Extending a lower bound as orbitals are added: 8 electrons in 6 orbitals of methyl hypochlorite with its C–O bond stretched to 2.35 Å

Methyl hypochlorite (CH₃ClO, SMILES COCl), with its C–O bond stretched from 1.40 to 2.35 Å. Bond lengths in Å: C–H6 1.09. We keep 8 electrons in 6 localized RHF/cc-pVDZ orbitals, and freeze the other 26. Filled in the mean field: 1 = σ(C–O), 2 = s(O), 3 = σ(C–H6), 4 = p(O). Empty: 5 = σ*(C–O), 6 = σ*(C–H6).

Let a_p and b_p remove an up and a down electron from orbital p, and E_pq = a_p†a_q + b_p†b_q. Then H = Σ h_pq E_pq + ½ Σ (pq|rs) (E_pq E_rs − δ_qr E_ps) is defined by these rounded integrals, with h_pq = h_qp and (pq|rs) = (qp|rs) = (rs|pq). Any others are set to zero. That can drop small repulsion integrals, apart from their mean field, which we add to h. With that and the rounding, this H is only a model of the active space. Energies are in millihartree.
h11 = −3840, h22 = −4734, h33 = −2785, h44 = −4150, h55 = −2952, h66 = −1887, h12 = −223, h13 = −59, h14 = −9, h15 = 665, h16 = 57, h23 = 1, h24 = −10, h25 = 57, h26 = −11, h34 = −2, h35 = −88, h36 = −170, h46 = 33, h56 = −144
(11|11) = 588, (11|22) = 593, (11|33) = 272, (11|44) = 581, (11|55) = 436, (11|66) = 265, (22|22) = 851, (22|33) = 191, (22|44) = 751, (22|55) = 379, (22|66) = 189, (33|33) = 710, (33|44) = 196, (33|55) = 431, (33|66) = 637, (44|44) = 782, (44|55) = 372, (44|66) = 193, (55|55) = 522, (55|66) = 416, (66|66) = 628
(12|12) = 84, (13|13) = 8, (14|14) = 33, (15|15) = 150, (16|16) = 7, (24|24) = 139, (25|25) = 37, (35|35) = 31, (36|36) = 153, (45|45) = 12, (56|56) = 24
(11|12) = 50, (11|13) = 13, (11|15) = −129, (11|16) = −14, (11|25) = −27, (11|35) = 20, (11|36) = 41, (11|46) = −6, (11|56) = 18, (22|12) = −31, (22|13) = 7, (22|15) = −209, (22|16) = −23, (22|25) = 22, (22|26) = 10, (22|35) = 14, (22|36) = 20, (22|46) = −11, (22|56) = 18, (33|12) = 14, (33|13) = −9, (33|14) = 4, (33|15) = 108, (33|16) = 24, (33|23) = −2, (33|24) = 5, (33|25) = −18, (33|26) = −5, (33|34) = −4, (33|35) = −7, (33|36) = 10, (33|46) = 4, (44|12) = 14, (44|13) = 8, (44|15) = −195, (44|16) = −21, (44|25) = −2, (44|26) = 5, (44|35) = 14, (44|36) = 20, (44|46) = −11, (44|56) = 17, (55|12) = 26, (55|13) = 11, (55|15) = 44, (55|25) = −23, (55|35) = 12, (55|36) = 99, (66|12) = 14, (66|13) = −9, (66|14) = 3, (66|15) = 102, (66|16) = 22, (66|24) = 3, (66|25) = −17, (66|26) = −4, (66|34) = −4, (66|35) = −5, (66|36) = −16, (66|46) = 4, (66|56) = −4
(12|13) = 2, (12|15) = −7, (12|25) = −54, (12|26) = −6, (12|35) = 2, (12|36) = 3, (13|15) = 2, (13|16) = 3, (13|35) = 15, (13|36) = 12, (13|56) = 10, (14|24) = 22, (14|45) = −18, (14|46) = −2, (14|56) = 2, (15|16) = 13, (15|25) = −2, (15|26) = −3, (15|36) = 34, (15|46) = 5, (15|56) = −8, (16|35) = 9, (16|36) = −7, (16|56) = 9, (24|26) = −3, (24|36) = −2, (24|45) = −9, (24|56) = 2, (25|26) = 4, (25|35) = −2, (25|36) = −5, (35|36) = 7, (35|56) = 23, (36|46) = −2, (36|56) = −2

We have numbered the empty orbitals roughly in order of falling occupation, from a preliminary diagonalization of the whole active space. We begin with orbitals 1 to 5, dropping every term of H that has another, and then bring back orbital 6. H, E₀, the operators and the sums over orbitals always refer to the orbitals kept so far.

E₀ is the lowest energy of this finite-basis H for 8 electrons with total spin 0. ⟨H⟩ is linear in the moments γ_pq = ⟨E_pq⟩ and Γ(pq|rs) = ⟨E_pq E_rs⟩ − δ_qr γ_ps, the spin-free one- and two-electron reduced density matrices (RDMs). As H is real, we can take the state to be real, with γ_pq = γ_qp and Γ(pq|rs) = Γ(rs|pq) = Γ(qp|sr). Minimizing ⟨H⟩ over all values of the moments that meet a chosen set of necessary conditions is a semidefinite program, and gives a lower bound (the variational 2-RDM method, or bootstrap).

Our operators are the excitations E_pq, the triplet excitations M_pq = √6 b_p†a_q, the singlet pairs S_pq = b_q a_p + b_p a_q, the triplet pairs T_pq = √6 a_q a_p, the hole pairs S† and T†, and c_p = √2 a_p and c†. The square roots only clear fractions. Averaging a state over all directions of its spin leaves γ and Γ unchanged, so we always do so, for trial states too. Then γ and Γ determine the averages of our operators' products. Normal ordering gives
⟨E_pq†E_rs⟩ = δ_pr γ_qs + Γ(qp|rs)
⟨M_pq†M_rs⟩ = 3δ_pr γ_qs − Γ(qp|rs) − 2Γ(qs|rp)
⟨S_pq†S_rs⟩ = Γ(pr|qs) + Γ(ps|qr)
⟨T_pq†T_rs⟩ = Γ(pr|qs) − Γ(ps|qr)
For holes, add 2δ_pq w_rs + 2δ_rs w_pq − δ_ps w_rq − δ_rq w_ps to each Γ(pq|rs), where w = δ − γ.

The N-representability conditions that we impose are:
- Sum rules, two for the number of electrons and one for the total spin: Σ γ_pp = 8, Σ_r Γ(pq|rr) = 7γ_pq and Σ_r Γ(pr|rq) = −2γ_pq.
- Box bounds: 0 ≤ γ_pp ≤ 2, 0 ≤ Γ(pp|qq) ≤ 4, and any other γ is within ±1 and Γ within ±2.
- ⟨A†A⟩ ≥ 0 for each single operator A above.
- The square O†O has ⟨O†O⟩ ≥ 0 for every real combination O of the operators in a chosen basis, so that their moment matrix ⟨A†B⟩ is positive semidefinite. It has a block for each type of operator, and the constant 1 counts as type E. Complete blocks give the P (S, T), Q (S†, T†) and G (E, M) conditions. With only two holes, as at the start, Q alone would already be exact.

This H is small enough to diagonalize, so we do that first. To make a trial state, we take the main kets of the exact lowest state, and optimize and round their amplitudes. This trial state, which we don't normalize, gives an upper bound. In its kets, pq creates the singlet pair a_p†b_q† + a_q†b_p†, and pp creates a_p†b_p†.
ψ = 200|11 22 33 44⟩ − 51|22 33 44 55⟩ + 22|15 22 33 44⟩ − 8|12 33 44 55⟩ − 7|11 25 33 44⟩ − 4|11 22 44 55⟩ − 3|11 33 44 55⟩
Its energy is U ≈ −18318.194, and its correlation energy, counted from its first ket, is 39. The orbitals hold 1.86, 1.99, 2.00, 2.00 and 0.15 electrons. By the gap we mean U minus the lower bound, and by a gain or loss a rise or fall of the lower bound. We also solve with complete blocks beforehand, and use that bound and E₀ to judge our progress and decide when to stop.

We start with the operators that act only within orbitals {1, 5}, {2, 4} or {3}:
Complete blocks: c, c†
Block E: 1, E11, E15, E22, E24, E33, E42, E44, E51, E55
Block M: M11, M15, M22, M24, M33, M42, M44, M51, M55
Block S: S11, S15, S22, S24, S33, S44, S55
Block S†: S11†, S15†, S22†, S24†, S33†, S44†, S55†
Block T: T15, T24
Block T†: T15†, T24†
The bound is then −19600.

At each step we look for single operators or small groups that would rule out the current minimizer, and shortlist them, mainly by cheap estimates that use ψ. We try each candidate by solving again, and keep the one that raises the bound most per operator. Those that we show or work through are picked afterwards: the winner, and a sample that favours large gains and violations. Choices are made before rounding, and ties or very near ties are broken arbitrarily. Gains, losses and computed bounds follow from the rounded gaps, so a very small gain or loss shows as zero. Moments, matrix entries, weights and other diagnostics are each rounded from unrounded values, so they can disagree in the last digits, or show as zero when small. Numbers are computed in floating point unless they are called proved. Proved bounds are rounded outwards, and the windows between them come from the printed numbers, as do percentages. By the minimizer we mean the optimal moments, taken near their analytic centre if they aren't unique.

The dual solution is a certificate: it writes ⟨H⟩ as the bound plus nonnegative terms, such as weighted squares. A term's slack is its value in ψ, so the slacks add up to the gap and show where the bound, or ψ, falls short. In a tight certificate, an operator's square can therefore have a large weight only if the operator nearly annihilates ψ. A certificate's split into squares isn't unique, so squares that we quote in different places can come from different splits. In tables, O combines the new operators, and perhaps some already in the basis, so that its square has a negative average at the minimizer.

Step 1. The gap is 1282. We try 52 candidates, and show 6.
Terms with most slack, taking at most one from each block: 90(2 − Γ(12|22)) has 178; 90(2 + Γ(22|25)) has 175; 72(2 + Γ(11|12)) has 145.
The off-diagonal moments that lower the minimizer's energy most, relative to ψ, are Γ(11|12) = −2 (0.01 in ψ; coefficient 100 in ⟨H⟩, counting every term with this moment), Γ(12|22) = 2 (0.03 in ψ; coefficient −62 in ⟨H⟩) and Γ(11|25) = 2 (−0.12 in ψ; coefficient −54 in ⟨H⟩).
add | O | ⟨O†O⟩ | in ψ | gain
E21 | E21 + 0.7 E11 − 0.7 E22 | −5.5 | 0.08 | 399
M21 | M11 − M21 | −12 | 0.1 | 431
M31 | M31 + M33 | −12 | <0.1 | 126
M35 | M33 + M35 | −13 | <0.1 | 110
S25 | S25 − 0.5 S11 + 0.5 S22 | −5.9 | 2.0 | 195
S12† | S12† + S44† | −8.0 | 0.01 | 444
We keep S12†, which puts a singlet pair into σ(C–O) and s(O). Since S12† puts an electron into the nearly full s(O), it nearly annihilates ψ, and its square averages to only 0.0058 there. The new certificate has S12† in the square of S12† − 0.15 S22† + 0.12 S11† + 0.07 S44† + …, with weight 150, and its cross terms with S12† supply 72 of the coefficient 100 of Γ(11|12) in ⟨H⟩.

Steps 2 to 13, showing only what we keep:
step | gap | add | O | ⟨O†O⟩ | in ψ | gain
2 | 838 | E25 | E25 − 0.7 E11 + 0.7 E44 | −5.4 | 0.15 | 274
3 | 564 | M31 | M31 + M33 | −12 | <0.1 | 126
4 | 438 | M12 | M12 − M31 | −12 | 0.4 | 124
5 | 314 | E35 | E25 − E35 | −4.0 | 0.01 | 113
6 | 201.1 | M45 | M24 + M45 | −12 | <0.1 | 72.7
7 | 128.4 | E14 | E14 + 0.8 E33 − 0.7 E44 | −4.2 | 0.18 | 57.9
8 | 70.5 | M32 | M32 + M33 | −12 | <0.1 | 22.3
9 | 48.2 | E34 | E34 − 0.7 E33 + 0.6 E44 | −3.8 | 0.04 | 19.9
10 | 28.27 | E21, E53 | E21 − E25 + E53 | −6.2 | 1.9 | 23.70
11 | 4.57 | M13 | M15 − 0.7 M13 − 0.2 M51 | −0.53 | 0.24 | 2.16
12 | 2.410 | E12 | E35 + 0.5 E22 − 0.5 E33 + 0.3 E12 | −0.013 | 0.0074 | 0.771
13 | 1.639 | S35† | S35† + 0.8 S15† − 0.3 S11† | −0.028 | 0.0005 | 0.331

With 14 operators added, the gap is 1.308. We stop here to keep the program small. We try removing each operator in turn, and drop 20 that add little. We keep these, with a gap of 1.318:
Block E: all but E13, E23, E31, E32, E41, E43, E44, E45, E52 and E54
Block M: M11, M12, M13, M15, M22, M24, M31, M32, M33, M42, M45, M51, M55
Block S†: S11†, S12†, S15†, S22†, S33†, S35†, S44†, S55†
Block c†: all but c5†

The sum-of-squares certificate for the conditions that we chose, rounded to rational numbers and verified in exact arithmetic, proves E₀ ≥ −18319.513.

With the trial state, we have proved −18319.513 ≤ E₀ ≤ −18318.194, a window of 1.319, or 3.4% of ψ's correlation energy. Our earlier diagonalization gave E₀ ≈ −18318.328, so the lower bound is off by 1.185 and the upper by 0.134.

Now bring back orbital 6, σ*(C–H6). That can lower E₀, so the last lower bound need not hold.

As before, we first diagonalize H, solve with complete blocks, and make a trial state:
ψ = 200|11 22 33 44⟩ − 53|22 33 44 55⟩ + 24|15 22 33 44⟩ − 18|11 22 44 66⟩ − 8|12 33 44 55⟩ − 7|11 25 33 44⟩ − 6|15 22 36 44⟩ − 6|22 33 44 56⟩ + 5|22 44 55 66⟩ − 4|11 22 44 55⟩ − 3|11 33 44 55⟩ + 3|16 22 33 44⟩ − 3|16 22 35 44⟩ + 3|22 36 44 55⟩ − 2|11 22 36 44⟩ − 2|15 22 44 66⟩ − |12 33 44 56⟩
Its energy is U ≈ −18336.974, and its correlation energy, counted from its first ket, is 58. The orbitals hold 1.84, 1.99, 1.98, 2.00, 0.17 and 0.02 electrons.

With the basis that we have, the bound is −23122.

No operator in the basis acts on the new orbital yet. So for as long as box bounds account for over 30% of the gap, we try whole classes of operators that do, and keep the class that gains most per operator if it closes at least a fifth of the gap. The gap is 4785.
Terms with most slack: 525(2 + Γ(15|66)) has 1051; 149(2 + Γ(36|55)) has 296; 153(2 + Γ(36|36)) has 279.
Off the diagonal, the energy is lowered most by Γ(15|44) = 2 (0.31 in ψ; coefficient −390 in ⟨H⟩), Γ(15|66) = −2 (0.00 in ψ; coefficient 204 in ⟨H⟩), Γ(36|55) = −2 (−0.02 in ψ; coefficient 198 in ⟨H⟩) and γ15 = −0.06 (0.15 in ψ; coefficient 1330 in ⟨H⟩).
add | gain
E16, E26, E36, E46, E56 | 2094
E16, E26, E36, E46, E56, E61, E62, E63, E64, E65, E66 | 4520
E61, E62, E63, E64, E65 | 1874
M16, M26, M36, M46, M56 | 2123
M16, M26, M36, M46, M56, M61, M62, M63, M64, M65, M66 | 3345
M61, M62, M63, M64, M65 | 1228
S16, S26, S36, S46, S56, S66 | 743
S16†, S26†, S36†, S46†, S56†, S66† | 1826
T16, T26, T36, T46, T56 | 57
T16†, T26†, T36†, T46†, T56† | 53
We keep M16, M26, M36, M46 and M56.

The gap is 2662.
Off the diagonal, the energy is lowered most by Γ(15|44) = 2 (0.31 in ψ; coefficient −390 in ⟨H⟩), Γ(36|55) = −2 (−0.02 in ψ; coefficient 198 in ⟨H⟩) and γ15 = −0.10 (0.15 in ψ; coefficient 1330 in ⟨H⟩).
add | gain
E16, E26, E36, E46, E56 | 1369
E16, E26, E36, E46, E56, E61, E62, E63, E64, E65, E66 | 2634
E61, E62, E63, E64, E65 | 1338
M61, M62, M63, M64, M65 | 589
M61, M62, M63, M64, M65, M66 | 1222
S16, S26, S36, S46, S56, S66 | 371
S16†, S26†, S36†, S46†, S56†, S66† | 910
T16, T26, T36, T46, T56 | 451
T16†, T26†, T36†, T46†, T56† | 178
We keep E16, E26, E36, E46 and E56.

The gap is 1293.
Terms with most slack: 153(2 + Γ(36|36)) has 279; 124(2 − Γ(15|44)) has 209.
Off the diagonal, the energy is lowered most by Γ(15|44) = 2 (0.31 in ψ; coefficient −390 in ⟨H⟩), Γ(15|66) = −1.53 (0.00 in ψ; coefficient 204 in ⟨H⟩) and Γ(36|36) = −2 (−0.18 in ψ; coefficient 153 in ⟨H⟩).
add | gain
E61, E62, E63, E64, E65 | 610
E61, E62, E63, E64, E65, E66 | 1265
M61, M62, M63, M64, M65 | 367
M61, M62, M63, M64, M65, M66 | 742
S16, S26, S36, S46, S56, S66 | 307
S16†, S26†, S36†, S46†, S56†, S66† | 879
T16, T26, T36, T46, T56 | 95
T16†, T26†, T36†, T46†, T56† | 89
We keep E61, E62, E63, E64, E65 and E66.

If a square averages to −v at the minimizer, forcing it up to zero should raise the bound by about kv²/2, where k is its stiffness. A new operator often gains more than that, since it allows other squares too. One extra solve gives the stiffness of every square: 1/k = gᵀ(∇²Φ)⁻¹g, where g is the gradient of that average with respect to the independent moments, and Φ = −μ Σ log det is the interior-point solver's barrier, summed over the blocks and scalar inequalities, at the central path's point with μ = gap/200. These estimates can be a poor guide, so we leave them out at steps where box bounds account for much of the gap.

Step 1. The gap is 28.40. We try 31 candidates, and show 10.
Terms with most slack: the square of E36 + 0.22 E55 + 0.21 E63 − 0.2 + … with weight 349 has 12; the square of M36 − 0.2 M55 − 0.19 M31 + 0.13 M16 + … with weight 65 has 4.0.
(a) The minimizer has Γ(13|34) = −0.27 (0.00 in ψ; coefficient 0 in ⟨H⟩), γ33 = 1.94, γ44 = 1.97, Γ(11|44) = 3.57, Γ(14|33) = −0.03, Γ(14|41) = −1.79 and Γ(33|33) = 1.90. For O = M33 − 0.7 M14,
⟨O†O⟩ = [3γ33 − 3Γ(33|33)] + 0.49[3γ44 − 2Γ(11|44) − Γ(14|41)] + 1.4[2Γ(13|34) + Γ(14|33)] = 0.12 + 0.27 − 0.80 = −0.41, against 0.25 in ψ.
Adding M14 would give the enlarged matrix the lowest eigenvalue −0.47, whose eigenvector's square has stiffness 0.32, which suggests a gain of 0.04. It gains 0.22. The new minimizer satisfies this square mainly by moving Γ(13|34) from −0.27 to 0.03.
(b) The minimizer has Γ(36|36) = −0.41 (−0.18 in ψ; coefficient 153 in ⟨H⟩), Γ(33|33) = 1.903 (1.98 in ψ), γ33 = 1.944, γ66 = 0.05 and Γ(66|66) = 0.00. For O = S33† + 0.2 S66†,
⟨O†O⟩ = [4 − 4γ33 + 2Γ(33|33)] + 0.04[4 − 4γ66 + 2Γ(66|66)] + 0.8Γ(36|36) = 0.030 + 0.152 − 0.328 = −0.146, against 0.050 in ψ.
Adding S66† would give eigenvalue −0.17 and stiffness 520, so we expect 7.5. It gains 10.04.
(c) The minimizer has Γ(33|66) = 0.04 and Γ(36|63) = 0.04. For O = M36 − 0.2 M63,
⟨O†O⟩ = [3γ66 − 2Γ(33|66) − Γ(36|63)] + 0.04[3γ33 − 2Γ(33|66) − Γ(36|63)] + 1.2Γ(36|36) = 0.03 + 0.23 − 0.49 = −0.23, against 0.074 in ψ.
Adding M63 would give eigenvalue −0.26 and stiffness 71, so we expect 2.4. It gains 11.88.
Gains from other candidates: M41 → 2.12; M44 → 2.13; M54 → 0.26; M66 → 2.13; S33 and S66 → 7.17; S23† → 0.41; T35 and T36 → 1.16.
We keep M63, which moves an electron from σ(C–H6) to σ*(C–H6) and flips its spin. To see why M36 and M63 go together, note that M36|11 22 44 66⟩ = −M63|11 22 33 44⟩. These kets have amplitudes −18 and 200 in ψ, so they cancel in M36 − 0.09 M63. Its square averages to 0.0015 in ψ, against 0.049 for M36 alone. The new certificate has M63 in the square of M36 − 0.15 M55 − 0.12 M63 − 0.09 M56 + …, with weight 81, and its cross terms with M63 supply 61 of the coefficient 153 of Γ(36|36) in ⟨H⟩.

Step 2. The gap is 16.52. We try 30 candidates, and show 7.
Slack in each block or other part of the certificate, leaving out any that rounds to zero: single operators 0.2, E 9.8, M 4.2, S† 2.1, c† 0.2.
Terms with most slack: the square of E36 − 0.99 E56 + 0.5 E55 − 1.04 + … with weight 68 has 3.2; the square of M15 − 0.87 M55 − 0.87 M31 + 0.87 M36 + … with weight 14 has 1.8.
add | lowest eigenvector of the enlarged matrix | eigenvalue −v | eigenvector's square in ψ | k | kv²/2 | gain
E31 | 0.7 E31 + 0.6 E34 + 0.2 E56 − 0.1 E22 + … | −0.22 | 0.024 | 1.5 | 0.04 | 2.28
M14 | 0.6 M33 − 0.5 M14 − 0.4 M11 − 0.3 M55 + … | −0.36 | 0.14 | 0.29 | 0.02 | 0.15
M41 | 0.7 M41 − 0.5 M33 + 0.3 M15 + 0.3 M56 + … | −0.63 | 0.013 | 0.22 | 0.04 | 1.24
M66 | 0.7 M66 − 0.5 M16 + 0.3 M33 + 0.3 M56 + … | −0.036 | 0.012 | 420 | 0.27 | 0.75
S16† | 0.6 S15† − 0.5 S11† + 0.5 S35† + 0.3 S16† + … | −0.018 | 0.013 | 1700 | 0.28 | 0.57
S66† | 0.9 S33† + 0.3 S11† + 0.2 S55† + 0.1 S66† + … | −0.059 | 0.038 | 1700 | 3.0 | 1.91
T35, T36 | T36 − 0.2 T35 | −0.021 | 0.0048 | 2400 | 0.53 | 0.68
We keep E31, which moves an electron from σ(C–O) to σ(C–H6). Since E31 puts an electron into the nearly full σ(C–H6), it nearly annihilates ψ, and its square averages to only 0.019 there. The new certificate has E31 in the square of E66 + 0.76 E33 − 0.51 E35 − 0.5 E31 − 0.81 + …, with weight 58, and its cross terms with E31 supply all of the coefficient 30 of Γ(13|35) in ⟨H⟩.

Step 3. The gap is 14.24. We try 30 candidates, and show 9.
add | eigenvector | −v | in ψ | k | kv²/2 | gain
M34 | 0.6 M34 − 0.5 M22 − 0.3 M24 − 0.3 M55 + … | −0.13 | 0.031 | 0.21 | <0.01 | 0.27
M41 | 0.7 M41 + 0.5 M15 + 0.4 M56 + 0.2 M36 + … | −0.40 | 0.015 | 0.81 | 0.06 | 1.37
M43 | 0.7 M43 − 0.4 M56 + 0.4 M36 − 0.3 M22 + … | −0.30 | 0.011 | 0.24 | 0.01 | 0.28
M61 | 0.6 M15 + 0.4 M16 − 0.4 M55 − 0.04 M61 + … | −0.0091 | 0.013 | 1400 | 0.06 | 0.34
M66 | 0.7 M66 − 0.4 M16 − 0.4 M15 + 0.2 M55 + … | −0.032 | 0.0084 | 640 | 0.33 | 0.96
S36† | 0.5 S15† − 0.5 S11† − 0.5 S36† − 0.4 S22† + … | −0.0056 | 0.0034 | 870 | 0.01 | 0.05
S66† | 0.9 S33† + 0.3 S11† + 0.2 S55† + 0.1 S66† + … | −0.054 | 0.036 | 2100 | 3.1 | 1.99
T35, T36 | T36 − 0.2 T35 | −0.022 | 0.0043 | 3100 | 0.75 | 1.00
T15†, T16† | T15† + 0.2 T16† | −0.016 | 0.0030 | 4100 | 0.52 | 0.88
We keep S66†, which puts a singlet pair into σ*(C–H6). Note that S33†|11 22 44 66⟩ = S66†|11 22 33 44⟩. These kets have amplitudes −18 and 200 in ψ, so they cancel in S33† + 0.09 S66†. Its square averages to 0.0016 in ψ, against 0.033 for S33† alone. The new certificate has S66† in the square of S33† + 0.11 S66† + 0.11 S55† + 0.09 S15† + …, with weight 62, and its cross terms with S66† supply 28 of the coefficient 153 of Γ(36|36) in ⟨H⟩.

Step 4. The gap is 12.25. We try 31 candidates, and show 13.
Slack by part: single operators 0.4, E 8.3, M 2.0, S† 1.5, c† 0.1.
Terms with most slack: the square of E56 − 0.76 E66 − 0.71 E33 + 1.45 + … with weight 56 has 2.7; the square of S22† + 0.88 S33† + 0.41 S44† + 0.29 S11† + … with weight 47 has 1.4.
(a) The minimizer has Γ(13|64) = 0.031 (0.000 in ψ; coefficient 0 in ⟨H⟩) and Γ(13|65) = −0.048 (−0.026 in ψ; coefficient 20 in ⟨H⟩). For A = E56, B = E46, C = E13 and D = E55,
⟨A†A⟩ = γ66 + Γ(56|65) = 0.021
⟨A†B⟩ = Γ(46|65) = −0.002, ⟨B†B⟩ = γ66 + Γ(46|64) = 0.002
⟨A†C⟩ = Γ(13|65) = −0.048, ⟨B†C⟩ = Γ(13|64) = 0.031, ⟨C†C⟩ = γ33 + Γ(13|31) = 0.18
⟨A†D⟩ = γ56 + Γ(55|56) = 0.080, ⟨B†D⟩ = Γ(46|55) = −0.011, ⟨C†D⟩ = Γ(13|55) = 0.046, ⟨D†D⟩ = γ55 + Γ(55|55) = 0.38
So O = A − 0.7B + 0.4C − 0.3D has ⟨O†O⟩ = −0.032, against 0.035 in ψ.
Adding E13 would give eigenvalue −0.033 and stiffness 15, so we expect 0.01. It gains 1.56.
(b) The minimizer has Γ(36|54) = −0.12 (0.00 in ψ; coefficient 0 in ⟨H⟩) and Γ(34|36) = 0.05 (0.00 in ψ; coefficient 0 in ⟨H⟩). For A = S46†, B = S35† and C = S33†,
⟨A†A⟩ = 2 − γ44 − γ66 + Γ(44|66) + Γ(46|64) = 0.01
⟨A†B⟩ = Γ(34|56) + Γ(36|54) = −0.06, ⟨B†B⟩ = 2 − γ33 − γ55 + Γ(33|55) + Γ(35|53) = 0.00
⟨A†C⟩ = 2Γ(34|36) = 0.09, ⟨B†C⟩ = −2γ35 + 2Γ(33|35) = 0.00, ⟨C†C⟩ = 4 − 4γ33 + 2Γ(33|33) = 0.07
So O = A + 0.7B − 0.6C has ⟨O†O⟩ = −0.16, against 0.019 in ψ.
Adding S46† would give eigenvalue −0.13 and stiffness 5.3, so we expect 0.04. It gains 0.16.
Gains from other candidates: E41 → 0.36; M21 → 0.21; M41 → 1.50; M43 → 0.32; M44 → 1.10; M66 → 1.10; S45† → 0.03; T35 and T36 → 1.10; T15† and T16† → 1.21; T15† and T26† → 0.52; T15† and T46† → 0.16.
We keep E13, which moves an electron from σ(C–H6) to σ(C–O). The new certificate has E13 in the square of E56 + 0.58 E66 + 0.24 E13 − 0.86 + …, with weight 71.

Step 5. The gap is 10.69. We try 31 candidates.
As a check, we then solve for each operator not yet in block E, with these gains: E23 → 0.09; E32 → 0.07; E41 → 0.22; E43 → 0.24; E44 → 0.00; E45 → 0.28; E52 → 0.77; E54 → 0.11.
And for each not yet in block M: M14 → 0.08; M21 → 0.13; M23 → 0.08; M25 → 0.45; M34 → 0.21; M35 → 0.09; M41 → 1.17; M43 → 0.33; M44 → 0.74; M52 → 0.24; M53 → 0.18; M54 → 0.13; M61 → 0.44; M62 → 0.04; M64 → 0.02; M65 → 0.83; M66 → 0.74.
And for each not yet in block S†: S13† → 0.15; S14† → 0.05; S16† → 0.21; S23† → 0.05; S24† → 0.02; S25† → 0.19; S26† → 0.18; S34† → 0.15; S36† → 0.05; S45† → 0.04; S46† → 0.14; S56† → 0.53.
The same check in block c† gives only gains that round to zero.
The best of these is also the best of our candidates. We keep M41, which moves an electron from σ(C–O) to p(O) and flips its spin.

Step 6. The gap is 9.52. We try 30 candidates, and show 8.
add | eigenvector | −v | in ψ | k | kv²/2 | gain
E45 | 0.7 E45 + 0.6 E36 + 0.3 E35 + 0.1 E13 + … | −0.11 | 0.004 | 5.6 | 0.03 | 0.19
E52 | 0.7 E36 − 0.5 E26 − 0.3 E25 − 0.07 E52 + … | −0.0083 | 0.0094 | 120 | <0.01 | 0.77
M35 | 0.6 M41 − 0.6 M35 + 0.3 M45 + 0.2 M15 + … | −0.10 | 0.006 | 1.3 | 0.01 | 0.12
M43 | 0.7 M43 − 0.5 M56 + 0.3 M33 − 0.3 M55 + … | −0.21 | 0.012 | 0.28 | 0.01 | 0.23
M61 | 0.8 M15 − 0.3 M55 − 0.3 M36 − 0.05 M61 + … | −0.011 | 0.010 | 1500 | 0.09 | 0.37
S36† | 0.6 S36† − 0.5 S12† − 0.4 S22† + 0.3 S15† + … | −0.0094 | 0.0035 | 470 | 0.02 | 0.06
S56† | 0.6 S11† + 0.6 S22† + 0.3 S33† + 0.1 S56† + … | −0.025 | 0.017 | 42 | 0.01 | 0.80
T35, T36 | T36 − 0.2 T35 | −0.014 | 0.0037 | 4300 | 0.42 | 0.64
We keep S56†, which puts a singlet pair into σ*(C–O) and σ*(C–H6).

Step 7. The gap is 8.72. We try 30 candidates, and show 11.
Terms with most slack: the square of E56 + 0.35 E35 + 0.32 E31 + 0.36 + … with weight 80 has 1.9; the square of S33† + 0.99 S22† + 0.43 S44† + 0.35 S11† + … with weight 46 has 1.3.
(a) The minimizer has Γ(33|56) = 0.063 (0.036 in ψ; coefficient 0 in ⟨H⟩), Γ(35|63) = −0.034 (−0.018 in ψ; coefficient 14 in ⟨H⟩), Γ(33|55) = 0.35, Γ(33|66) = 0.005, Γ(35|53) = −0.18 and Γ(36|63) = 0.002. For O = T36 − 0.2 T35,
⟨O†O⟩ = [Γ(33|66) − Γ(36|63)] + 0.04[Γ(33|55) − Γ(35|53)] − 0.4[Γ(33|56) − Γ(35|63)] = 0.0030 + 0.0212 − 0.0388 = −0.0146, against 0.0053 in ψ.
Adding T35 and T36 would give eigenvalue −0.014 and stiffness 4700, so we expect 0.46. They gain 0.65.
(b) The minimizer has Γ(36|54) = −0.091 (0.00 in ψ; coefficient 0 in ⟨H⟩), γ33 = 1.968, γ66 = 0.027, Γ(33|44) = 3.92, Γ(34|43) = −1.96, Γ(34|56) = 0.05, Γ(55|66) = 0.03 and Γ(56|65) = 0.00. For O = M43 − M56,
⟨O†O⟩ = [3γ33 − 2Γ(33|44) − Γ(34|43)] + [3γ66 − 2Γ(55|66) − Γ(56|65)] + 2[Γ(34|56) + 2Γ(36|54)] = 0.02 + 0.02 − 0.26 = −0.22, against 0.047 in ψ.
Adding M43 would give eigenvalue −0.21 and stiffness 0.18, so we expect less than 0.01. It gains 0.25.
(c) The minimizer has Γ(11|55) = 0.08 (0.04 in ψ) and Γ(15|55) = −0.072 (−0.061 in ψ; coefficient 88 in ⟨H⟩). For A = M15, B = M55, C = M65 and D = M51,
⟨A†A⟩ = 3γ55 − 2Γ(11|55) − Γ(15|51) = 0.413
⟨A†B⟩ = −3Γ(15|55) = 0.2146, ⟨B†B⟩ = 3γ55 − 3Γ(55|55) = 0.141
⟨A†C⟩ = −Γ(15|56) − 2Γ(16|55) = 0.038, ⟨B†C⟩ = −3Γ(55|56) = −0.085, ⟨C†C⟩ = 3γ55 − 2Γ(55|66) − Γ(56|65) = 0.53
⟨A†D⟩ = −3Γ(15|15) = 1.419, ⟨B†D⟩ = 3γ15 − 3Γ(15|55) = 0.642, ⟨C†D⟩ = −3Γ(15|65) = 0.03, ⟨D†D⟩ = 3γ11 − 2Γ(11|55) − Γ(15|51) = 5.31
So O = A − 0.8B − 0.2C − 0.16D has ⟨O†O⟩ = −0.013, against 0.010 in ψ.
Adding M65 would give eigenvalue −0.023 and stiffness 12, so we expect less than 0.01. It gains 0.66.
Gains from other candidates: E52 → 0.60; M35 → 0.08; M44 → 0.30; S14† → 0.03; S16† → 0.28; S34† → 0.13; S36† → 0.05; T15† and T16† → 0.71.
We keep M65, which moves an electron from σ*(C–O) to σ*(C–H6) and flips its spin.

Step 8. The gap is 8.06. We try 30 candidates, and show 9.
Slack by part: single operators 0.4, E 5.2, M 1.0, S† 1.4, c† 0.1.
add | eigenvector | −v | in ψ | k | kv²/2 | gain
E52 | 0.8 E36 − 0.3 E25 + 0.2 E46 − 0.06 E52 + … | −0.0061 | 0.0077 | 110 | <0.01 | 0.59
M25 | 0.7 M25 + 0.7 M36 + 0.07 M15 − 0.06 M63 + … | −0.15 | 0.001 | 0.50 | 0.01 | 0.37
M43 | 0.7 M43 − 0.5 M56 + 0.4 M33 − 0.3 M55 + … | −0.17 | 0.012 | 0.75 | 0.01 | 0.24
S33, S66 | S66 + 0.1 S33 | −0.0059 | 0.0012 | 3900 | 0.07 | 0.09
S16† | 0.7 S22† − 0.5 S15† + 0.4 S44† − 0.2 S16† + … | −0.0070 | 0.0059 | 2700 | 0.07 | 0.19
S34† | 0.7 S34† − 0.5 S44† − 0.4 S33† − 0.2 S22† + … | −0.049 | 0.0060 | 75 | 0.09 | 0.15
T35, T36 | T36 − 0.2 T35 | −0.012 | 0.0027 | 5000 | 0.36 | 0.46
T15†, T16† | T15† + 0.1 T16† | −0.011 | 0.0019 | 8100 | 0.49 | 0.64
T35†, T46† | 0.7 T46† − 0.7 T35† | −0.10 | 0.022 | 7.7 | 0.04 | 0.04
We keep E52, which moves an electron from s(O) to σ*(C–O).

Steps 9 to 13, showing only what we keep:
step | gap | add | O | ⟨O†O⟩ | in ψ | gain
9 | 7.47 | M25 | M25 + 0.7 M36 | −0.10 | 0.029 | 0.47
10 | 7.00 | T15†, T16† | T15† + 0.1 T16† | −0.010 | 0.0014 | 0.66
11 | 6.34 | M21 | M36 + 0.9 M21 − 0.1 M63 | −0.044 | 0.014 | 0.22
12 | 6.12 | M14 | M45 + 0.8 M24 + 0.6 M41 + 0.3 M14 | −0.027 | 0.014 | 0.19
13 | 5.93 | M43 | M43 − 0.8 M56 | −0.12 | 0.030 | 0.18

With 30 operators added, the gap is 5.75. We stop here to keep the program small. We try removing each operator in turn, and drop M12, M26, M42, S35†, c1†, c2†, c3† and c4†, which add little. The gap is then 5.92.

The sum-of-squares certificate for the conditions that we chose, rounded to rational numbers and verified in exact arithmetic, proves E₀ ≥ −18342.90. These are some of its main squares:
weight | operator | slack
492 | E66 + 0.94 E33 + 0.43 E15 − 2.68 + … | 0.6
376 | E36 + 0.21 E55 + 0.15 E15 − 0.38 + … | 0.7
243 | E21 + 0.32 E11 + 0.19 E55 − 0.57 + … | 0.2
44 | S11† − 0.57 S15† − 0.2 S44† + 0.2 S55† + … | 0.1
29 | M15 − 0.68 M55 + 0.22 M11 + 0.18 M22 + … | 0.1
The sum E33 + E66 counts the electrons in σ(C–H6) and σ*(C–H6) together, and that number fluctuates much less than its parts: its variance is 0.0035 in ψ, against 0.037 for E66 alone.

With the trial state, we have proved −18342.90 ≤ E₀ ≤ −18336.97, a window of 5.93, or 10% of ψ's correlation energy. Our earlier diagonalization gave E₀ ≈ −18337.91, so the lower bound is off by 4.99 and the upper by 0.94.

Here is a summary, with the gaps that complete blocks would leave, alone and with the T1 and T2 conditions (⟨O†O + OO†⟩ ≥ 0 for every cubic O):
orbitals | operators kept | gap | with P, Q and G | with T1 and T2 too
5 | 41 | 1.318 | 0.134 | 0.134
6 | 63 | 5.92 | 2.716 | 0.935